Young-diagram inequalities for an SU(3) strip with four sites, one triangle, one pentagon and one pendant site per cell

For each n ∈ ℤ, the sites aₙ, bₙ, cₙ and dₙ have three states (colours), P swaps two sites, and

H = Σₙ [P(aₙ, bₙ) + P(aₙ, dₙ) + P(dₙ, aₙ₊₁) + 2 [P(bₙ, cₙ) + P(dₙ, dₙ₊₁)] + P(bₙ, bₙ₊₁)].

Bound the ground-state energy per cell, e, in exact rationals.

Bounds are rounded outwards (lower ones down, upper ones up), but values after ≈ are rounded to the nearest. The gap and percentages come from the printed bounds.

Averaged over n, let x = ⟨P(aₙ, bₙ)⟩, y = ⟨P(aₙ, dₙ) + P(dₙ, aₙ₊₁)⟩/2, z = ⟨P(bₙ, cₙ)⟩, u = ⟨P(bₙ, bₙ₊₁)⟩ and v = ⟨P(dₙ, dₙ₊₁)⟩, so that e = x + 2y + 2z + u + 2v. A block here is two groups of sites, with one coupling inside each and one between them. The sum P(A) of all swaps in a group equals Σ(column − row) over the boxes of its Young diagram, which has at most three rows and is written by row lengths. The swaps across are P(A; B) = P(A ∪ B) − P(A) − P(B), and α⊗β → γ gives the diagrams of A, B and A ∪ B. A block's lowest level, averaged over its images under the lattice's symmetries, is a linear inequality on the means, and a linear program combines these.

Single bonds give x ≥ −1, y ≥ −1, z ≥ −1, u ≥ −1 and v ≥ −1, so e ≥ −1 − 2 − 2 − 1 − 2 = −8. Such blocks of three gain nothing in x, y, z, u and v alone.

Blocks of four sites:
- P(a₁, c₁, b₂; b₁) is least for [21]⊗[1] → [211], at −2 − 0 = −2, so x + z + u ≥ −2 (the last optimum had −3).
- P(d₁, a₂, d₃; d₂) is least for [21]⊗[1] → [211], at −2 − 0 = −2, so y + 2v ≥ −2 (was −3).
- P(d₁, a₂, a₃; d₂) is least for [21]⊗[1] → [211], at −2 − 0 = −2, so 2y + v ≥ −2 (was −3).
Then e = (x + z + u) + (2/3)(y + 2v) + (2/3)(2y + v) + z ≥ −2 − 4/3 − 4/3 − 1 = −17/3 ≈ −5.6667. An optimal point is x = −1/2, y = −2/3, z = −1, u = −1/2, v = −2/3.

Blocks of five sites:
- P(d₁, a₂, a₃, d₃; d₂) is least for [22]⊗[1] → [221], at −2 − 0 = −2, tied with [31]⊗[1] → [311], so y + v ≥ −1 (was −4/3).
Then e = (x + z + u) + 2(y + v) + z ≥ −2 − 2 − 1 = −5. An optimal point is x = −1, y = −1/2, z = −1, u = 0, v = −1/2. Such blocks of six gain nothing in x, y, z, u and v alone.

All two-group blocks of up to six among nine consecutive sites (ordered a₁, b₁, c₁, d₁, a₂, …), with 23 unknowns, stay at −5.

From above, take products of antisymmetrized blocks. A swap is −1 inside one, and between blocks its mean is the chance of equal colours. Periods of 1, 2 and 3 cells were searched.
- Single sites, repeated every two cells: give colour 1 to a₁, c₁, a₂, c₂, colour 2 to b₁, d₁ and colour 3 to b₂, d₂. Then x = 0, y = 0, z = 0, u = 0 and v = 0, so e ≤ 0.
- Pairs, repeated every three cells: antisymmetrize b₁c₁ in colours {1, 2}, b₂c₂ in colours {2, 3}, b₃c₃ in colours {1, 3} and d₃d₄ in colours {1, 2}; give colour 1 to a₂, colour 2 to a₃ and colour 3 to a₁, d₂. Then x = 0, y = (2×1/2 + 4×0)/6 = 1/6, z = −1, u = 1/4 and v = (2×0 − 1)/3 = −1/3, so e ≤ −25/12 ≈ −2.0833.
- Up to three sites, repeated every two cells: antisymmetrize a₁b₁c₁ in a singlet, d₁a₂d₂ in a singlet and b₂c₂ in colours {1, 2}. Then x = (−1 + 1/3)/2 = −1/3, y = (−2×1 + 2×1/3)/4 = −1/3, z = −1, u = 1/3 and v = (−1 + 1/3)/2 = −1/3, so e ≤ −10/3 ≈ −3.3333.

Numerically, weighted clusters of 9 sites certify e ≥ −4.669 (0.5 s for the best cluster tried), and a matrix-product state of bond dimension 32 certifies e ≤ −3.935 (4 s). The gap between the rational bounds −5 and −10/3 is 1.67, about 25% of the best upper bound's depth below the infinite-temperature energy of 8/3.

The matrix-product state has x = −0.595, y = −0.290, z = −0.966, u = 0.126 and v = −0.478 (uncertified).

With coupling J on the z and v bonds, e = x + 2y + Jz + u + Jv. Other blocks then matter too:
- 2P(d₁, d₂; a₂) − P(d₁, d₂) is least for [11]⊗[1] → [111], at 2(−3 + 1) − (−1) = −3, tied with [2]⊗[1] → [21], so 4y − v ≥ −3.
- P(d₁, b₂, d₂; a₂) is least for [21]⊗[1] → [211], at −2 − 0 = −2, so x + 2y ≥ −2.
- P(b₁, a₂, b₃; b₂) is least for [21]⊗[1] → [211], at −2 − 0 = −2, so x + 2u ≥ −2.
- P(b₁, a₂, c₂, b₃; b₂) is least for [22]⊗[1] → [221], at −2 − 0 = −2, tied with [31]⊗[1] → [311], so x + z + 2u ≥ −2.

J | optimal x, y, z, u, v | e ≥
0 to 1/2 | −2/5, −4/5, 0, −4/5, −1/5 | −14/5 − (1/5)J
1/2 to 1 | −2/5, −4/5, −1, −3/10, −1/5 | −23/10 − (6/5)J
1 to 2 | −1, −1/2, −1, 0, −1/2 | −2 − (3/2)J
2 to 4 | −1, 0, −1, 0, −1 | −1 − 2J